Three-index conditions on a few orbitals: the H₄⁻ chain at 1.6 Å, (5e, 6o)

The 4 protons lie in order on a line, with the spacing 1.6 Å. H is the Coulomb Hamiltonian of 5 electrons in the 6 natural orbitals of a ²Ag CASSCF/6-31G solution. This finite model is defined by its integrals in double precision, and its lower bounds say nothing about the continuum.

Orbitals (D2h labels; main atomic weights; outer means beyond the valence shells):
1 (ag): σ; H2/H3 1s 79%, H1/H4 1s 21%
2 (b₁u): σ; H1/H4 1s 72%, H2/H3 1s 26%
3 (ag): σ*; H1/H4 1s 76%, H2/H3 1s 20%
4 (b₁u): σ*; H2/H3 1s 70%, H1/H4 1s 28%
5 (ag): outer H1/H4 sσ
6 (b₁u): outer σ

The determinant Φ with occupations |221000⟩ and unpaired spins up lies at −1.9984 hartree. E is H's lowest doublet eigenvalue, in millihartree (mEh) from there, and −E will be called the correlation energy. On which orbitals must T1 and T2′ be imposed to mend the DQG lower bound?

Energy bounds are rounded outwards (lower ones down, upper ones up). The gaps and percentages that follow come from the printed numbers.

⟨H⟩ is linear in the one- and two-electron density matrices (the moments), so its minimum under conditions that every state obeys is a lower bound, here certified in interval arithmetic. The minimizing moments are called the optimum. With annihilators a, occupations n = a†a and their total N, ⟨B†B⟩ ≥ 0 for any linear combination B of monomials aa (D), a†a† (Q) or a†a (G). For aaa (T1) or a†aa (T2), the three-electron terms cancel in ⟨B†B + BB†⟩ ≥ 0. T2′ is ⟨B†B + CC†⟩ ≥ 0, where C is of type a†aa and B adds single annihilators to it. With S_z = S = 1/2, the sum rules are ⟨X(N↑ − 3)⟩ = ⟨X(N↓ − 2)⟩ = ⟨XS₊⟩ = 0 for X = 1 or a†a.

Full CI (105 ²Ag functions) gives a state Ψ with the leading weights |221000⟩ 0.910, |211100⟩ 0.037, |201200⟩ 0.014, |112100⟩ 0.014, |021200⟩ 0.014, |111110⟩ 0.0021 and occupations 1.950, 1.913, 1.012, 0.113, 0.006, 0.006. Ψ proves E ≤ −69.6873 and is numerically exact, so a lower bound's gap to that is its own slack. DQG gives E ≥ −72.96 in 0.7 s, a gap of 3.2727 mEh, or 4.7% of the correlation energy.

Restricted to k orbitals, T1 and T2′ are matrices with one row for each operator, or C(2k,3) + 2k C(2k,2) + 2k rows. The DQG optimum, with (uncertified) occupations 1.943, 1.906, 1.014, 0.122, 0.007, 0.008, violates them by over 10⁻⁵ on 2 of the 15 pairs, 11 of the 20 triples and 15 of the 15 quadruples of orbitals. An eigenvalue is the least value of a condition's mean square over B with coefficients of norm 1. Each line below adds the conditions on one of the most violated sets to DQG, or on all sets of a size at once, as separate matrices.
orbitals | rows | lowest eigenvalue | E ≥ | DQG gap closed
{1,3} | 32 | −0.0017 | −72.94 | 0.6%
{4,6} | 32 | −0.00007 | −72.96 | 0%
{2,3,4} | 116 | −0.0028 | −72.86 | 3.1%
{1,3,5} | 116 | −0.0022 | −72.92 | 1.2%
{1,2,3} | 116 | −0.0019 | −72.93 | 0.9%
{1,2,3,4} | 288 | −0.0077 | −72.08 | 27%
{2,3,4,5} | 288 | −0.0030 | −72.79 | 5.2%
{2,3,4,6} | 288 | −0.0029 | −72.84 | 3.7%
{1,2,4,5} | 288 | −0.0023 | −72.82 | 4.3%
all pairs | 480 | – | −72.94 | 0.6%
all triples | 2320 | – | −72.77 | 5.8%
all quadruples | 4320 | – | −71.86 | 34%

Now grow the best of those quadruples, 1, 2 [σ] and 3, 4 [σ*], by adding each time the orbital that exposes the lowest eigenvalue. The DQG optimum violates T1 on the set. Take B₁ = a₃↑a₂↓a₁↓, B₂ = a₄↑a₃↓a₁↓ and B₃ = a₄↓a₄↑a₂↓ (braces are anticommutators).
rounded mean of | Ψ | DQG
{B₁†, B₁} = n₁↓n₂↓n₃↑ + (1−n₁↓)(1−n₂↓)(1−n₃↑) = 1 − n₁↓ − n₂↓ − n₃↑ + n₁↓n₂↓ + n₁↓n₃↑ + n₂↓n₃↑ | 0.9172 | 0.9160
{B₂†, B₂} = n₁↓n₃↓n₄↑ + (1−n₁↓)(1−n₃↓)(1−n₄↑) | 0.0298 | 0.0258
{B₃†, B₃} = n₂↓n₄↑n₄↓ + (1−n₂↓)(1−n₄↑)(1−n₄↓) | 0.0171 | 0.0171
{B₁†, B₂} = [n₁↓ + (1−n₁↓)]a†₂↓a†₃↑a₄↑a₃↓ = a†₂↓a†₃↑a₄↑a₃↓ | 0.1508 | 0.1522
{B₁†, B₃} = −[n₂↓ + (1−n₂↓)]a†₁↓a†₃↑a₄↓a₄↑ = −a†₁↓a†₃↑a₄↓a₄↑ | 0.0215 | 0.0313
{B₂†, B₃} = −[n₄↑ + (1−n₄↑)]a†₁↓a†₃↓a₄↓a₂↓ = −a†₁↓a†₃↓a₄↓a₂↓ | −0.0040 | −0.0041
For B = B₁ − 5B₂ − 2B₃, the last column gives ⟨B†B + BB†⟩ = 0.9160 + 25×0.0258 + 4×0.0171 − 10×0.1522 − 4×0.0313 − 20×0.0041 = −0.0998, against 0.0566 in Ψ.
The DQG optimum violates T2′ on the set. Take B₁ = a†₃↑a₄↓a₃↓, B₂ = a†₄↑a₄↓a₂↓ and B₃ = a†₄↑a₃↓a₁↓.
rounded mean of | Ψ | DQG
{B₁†, B₁} = (1−n₃↑)n₃↓n₄↓ + n₃↑(1−n₃↓)(1−n₄↓) = n₃↑ − n₃↑n₃↓ − n₃↑n₄↓ + n₃↓n₄↓ | 0.9198 | 0.9180
{B₂†, B₂} = n₂↓(1−n₄↑)n₄↓ + (1−n₂↓)n₄↑(1−n₄↓) | 0.0301 | 0.0263
{B₃†, B₃} = n₁↓n₃↓(1−n₄↑) + (1−n₁↓)(1−n₃↓)n₄↑ | 0.0184 | 0.0179
{B₁†, B₂} = −[n₄↓ + (1−n₄↓)]a†₃↓a†₄↑a₃↑a₂↓ = −a†₃↓a†₄↑a₃↑a₂↓ | −0.1508 | −0.1522
{B₁†, B₃} = −[n₃↓ + (1−n₃↓)]a†₄↑a†₄↓a₃↑a₁↓ = −a†₄↑a†₄↓a₃↑a₁↓ | 0.0215 | 0.0313
{B₂†, B₃} = [(1−n₄↑) + n₄↑]a†₂↓a†₄↓a₃↓a₁↓ = a†₂↓a†₄↓a₃↓a₁↓ | 0.0040 | 0.0041
For B = B₁ + 5B₂ − 2B₃, the last column gives ⟨B†B + BB†⟩ = 0.9180 + 25×0.0263 + 4×0.0179 − 10×0.1522 − 4×0.0313 − 20×0.0041 = −0.0821, against 0.0719 in Ψ. With 288 rows on {1,2,3,4} (1.0 s), E ≥ −72.08: 27% of the DQG gap is closed.

Adding orbital 5 or 6 would expose an eigenvalue of −0.0019 or −0.0022, so 6 [outer σ] is next. The previous optimum violates T1 on the enlarged set. For B = a₆↑a₃↑a₁↑, {B†, B} = n₁↑n₃↑n₆↑ + (1−n₁↑)(1−n₃↑)(1−n₆↑) = 1 − n₁↑ − n₃↑ − n₆↑ + n₁↑n₃↑ + n₁↑n₆↑ + n₃↑n₆↑ has the mean 0.0005 in Ψ, but −0.0003 in that optimum.
The previous optimum violates T2′ on the enlarged set. Take B₁ = a†₄↓a₄↑a₁↑, B₂ = a†₄↓a₆↑a₁↑, B₃ = a†₆↓a₆↑a₃↑ and B₄ = a†₄↓a₆↑a₃↑, with {B₁†, B₃} = 0.
rounded mean of | Ψ | optimum
{B₁†, B₁} = n₁↑n₄↑(1−n₄↓) + (1−n₁↑)(1−n₄↑)n₄↓ = n₄↓ + n₁↑n₄↑ − n₁↑n₄↓ − n₄↑n₄↓ | 0.04300 | 0.04543
{B₂†, B₂} = n₁↑(1−n₄↓)n₆↑ + (1−n₁↑)n₄↓(1−n₆↑) | 0.01557 | 0.01489
{B₃†, B₃} = n₃↑n₆↑(1−n₆↓) + (1−n₃↑)(1−n₆↑)n₆↓ | 0.00216 | 0.00190
{B₄†, B₄} = n₃↑(1−n₄↓)n₆↑ + (1−n₃↑)n₄↓(1−n₆↑) | 0.00122 | 0.00102
{B₁†, B₂} = [n₁↑(1−n₄↓) − (1−n₁↑)n₄↓]a†₄↑a₆↑ = (n₁↑ − n₄↓)a†₄↑a₆↑ | −0.00761 | −0.00783
{B₁†, B₄} = [(1−n₄↓) + n₄↓]a†₁↑a†₄↑a₆↑a₃↑ = a†₁↑a†₄↑a₆↑a₃↑ | 0.00116 | 0.00073
{B₂†, B₃} = −[n₆↑ + (1−n₆↑)]a†₁↑a†₆↓a₄↓a₃↑ = −a†₁↑a†₆↓a₄↓a₃↑ | −0.00412 | −0.00452
{B₂†, B₄} = [(1−n₄↓)n₆↑ − n₄↓(1−n₆↑)]a†₁↑a₃↑ = −(n₄↓ − n₆↑)a†₁↑a₃↑ | −0.00236 | −0.00248
{B₃†, B₄} = −[n₃↑n₆↑ − (1−n₃↑)(1−n₆↑)]a†₄↓a₆↓ = (1 − n₃↑ − n₆↑)a†₄↓a₆↓ | 0.00033 | 0.00017
For B = B₁ + 5B₂ + 10B₃ + 9B₄, the last column gives ⟨B†B + BB†⟩ = 0.04543 + 25×0.01489 + 100×0.00190 + 81×0.00102 − 10×0.00783 + 18×0.00073 − 100×0.00452 − 90×0.00248 + 180×0.00017 = −0.01946, against 0.12685 in Ψ. With 580 rows on {1,2,3,4,6} (1.7 s), E ≥ −71.254: 52% of the DQG gap is closed.

Orbital 5 [outer H1/H4 sσ] comes last. The previous optimum violates T1 on the enlarged set. Take B₁ = a₅↑a₃↑a₁↑ and B₂ = a₆↑a₂↑a₁↑.
rounded mean of | Ψ | optimum
{B₁†, B₁} = n₁↑n₃↑n₅↑ + (1−n₁↑)(1−n₃↑)(1−n₅↑) = 1 − n₁↑ − n₃↑ − n₅↑ + n₁↑n₃↑ + n₁↑n₅↑ + n₃↑n₅↑ | 0.0024 | 0.0019
{B₂†, B₂} = n₁↑n₂↑n₆↑ + (1−n₁↑)(1−n₂↑)(1−n₆↑) | 0.0017 | 0.0015
{B₁†, B₂} = [n₁↑ + (1−n₁↑)]a†₃↑a†₅↑a₆↑a₂↑ = a†₃↑a†₅↑a₆↑a₂↑ | 0.0019 | 0.0023
In the last column the cross term's size exceeds the Cauchy–Schwarz limit √(0.0019×0.0015) = 0.0017. For B = B₁ − B₂, ⟨B†B + BB†⟩ = 0.0019 + 0.0015 − 2×0.0023 = −0.0012, against 0.0003 in Ψ.
The previous optimum violates T2′ on the enlarged set. Take B₁ = a†₆↓a₅↑a₄↑ and B₂ = a†₅↓a₆↑a₄↑.
rounded mean of | Ψ | optimum
{B₁†, B₁} = n₄↑n₅↑(1−n₆↓) + (1−n₄↑)(1−n₅↑)n₆↓ = n₆↓ + n₄↑n₅↑ − n₄↑n₆↓ − n₅↑n₆↓ | 0.00072 | 0.00051
{B₂†, B₂} = n₄↑(1−n₅↓)n₆↑ + (1−n₄↑)n₅↓(1−n₆↑) | 0.00072 | 0.00040
{B₁†, B₂} = −[n₄↑ + (1−n₄↑)]a†₅↑a†₅↓a₆↓a₆↑ = −a†₅↑a†₅↓a₆↓a₆↑ | −0.00026 | −0.00050
In the last column the cross term's size exceeds the Cauchy–Schwarz limit √(0.00051×0.00040) = 0.00045. For B = B₁ + B₂, ⟨B†B + BB†⟩ = 0.00051 + 0.00040 − 2×0.00050 = −0.00009, against 0.00092 in Ψ. With 1,024 rows on {1,2,3,4,5,6} (5.2 s), E ≥ −69.7086: 99.3% of the DQG gap is closed, and 0.0213 mEh (0.031% of the correlation energy) is left.

Leaving one orbital out loses part of the full gain, from DQG to T1 and T2′ on all orbitals:
orbital | occupation in Ψ | E ≥ | share of the full gain lost
1 [σ] | 1.950 | −72.14 | 75%
2 [σ] | 1.913 | −72.26 | 78%
3 [σ*] | 1.012 | −72.25 | 78%
4 [σ*] | 0.113 | −72.31 | 80%
5 [outer H1/H4 sσ] | 0.006 | −71.254 | 48%
6 [outer σ] | 0.006 | −71.345 | 50%

So 5 of the 6 orbitals, with 57% of the rows, bring 52% of what all 6 gain.